A conformal image of the disc, of degree 4

The region is the image of |z| < 1 under f = z + z²/3 + 2z³/9 + z⁴/12. Bound the lowest eigenvalue λ of the continuum −∇² with a hard wall.

Bounds are rounded outwards (lower ones down, upper ones up). Gaps and percentages come from the printed bounds.

Here f′ = 1 + 2z/3 + 2z²/3 + z³/3. As (1 − z)f′ = 1 − z/3 − z³/3 − z⁴/3 has a positive real part, f is close-to-convex and so one-to-one (Kaplan). Pulled back to the disc, with z = r exp(iθ), the problem is −∇²ψ = λ|f′|²ψ. The area is π(1 + 2/9 + 4/27 + 1/36) ≤ 1.39815π, so with j = 2.4048255…, Faber–Krahn gives λ ≥ j²/1.39815 ≥ 4.136. The trial state 1 − r² gives λ ≤ 1/(1/6 + 1/54 + 1/135 + 1/1080) ≤ 5.168. The torsion function solves −∇²w₁ = |f′|² term by term:

source | term of w₁ | ∫source×w₁/π
1 | (1 − r²)/4 | 37/240
4r²/9 | (1 − r⁴)/36 | 0.023508
4r⁴/9 | (1 − r⁶)/81 | 0.011967
r⁶/9 | (1 − r⁸)/576 | 0.001817
4r/3 × cos θ | (r − r³)/6 × cos θ | 43/1620
8r³/9 × cos θ | (r − r⁵)/27 × cos θ | 11/1215
4r⁵/9 × cos θ | (r − r⁷)/108 × cos θ | 0.002758
4r²/3 × cos 2θ | (r² − r⁴)/9 × cos 2θ | 1/135
4r⁴/9 × cos 2θ | (r² − r⁶)/72 × cos 2θ | 0.001492
2r³/3 × cos 3θ | (r³ − r⁵)/24 × cos 3θ | 1/1440

The last column adds up to m₁ ≤ 0.23941. The disc with the same torsional rigidity πm₁ has a lower level (Kohler-Jobin), so λ ≥ j²/√(8m₁) ≥ 4.1787. Iterate −∇²wₙ₊₁ = |f′|²wₙ exactly, with mₙ = ∫|f′|²wₙ/π and m₀ = area/π. Then wₙ has the energy m₂ₙ₋₁/m₂ₙ, an upper bound, and the variance m₂ₙ₋₂/m₂ₙ − (m₂ₙ₋₁/m₂ₙ)². From below, Payne–Rayner's (∫ψ)² ≥ (4π/λ)∫ψ² gives λ²ⁿ⁺¹ ≥ 4/m₂ₙ, and Temple can use λ₂ ≥ 8.27, twice Faber–Krahn's bound (Krahn–Szegő).

n | m₂ₙ₋₁ | m₂ₙ | variance | Payne–Rayner | Temple | upper | Temple's gap/upper | time so far
1 | 0.2394074 | 0.05485690 | 6.44 | 4.1777 | 2.715 | 4.365 | 38% | 2 ms
2 | 0.01297537 | 0.003085115 | 0.092 | 4.1933 | 4.183 | 4.206 | 0.55% | 9 ms
3 | 0.0007342382 | 0.0001747758 | 0.0032 | 4.1956 | 4.20024 | 4.20103 | 0.019% | 30 ms

The best mixtures of the first two, three and four iterates put λ in [4.190, 4.202], [4.200817, 4.200847] and [4.200844, 4.200845]. Against the last upper bound, Faber–Krahn is 1.5% too low, and Kohler-Jobin 0.53%.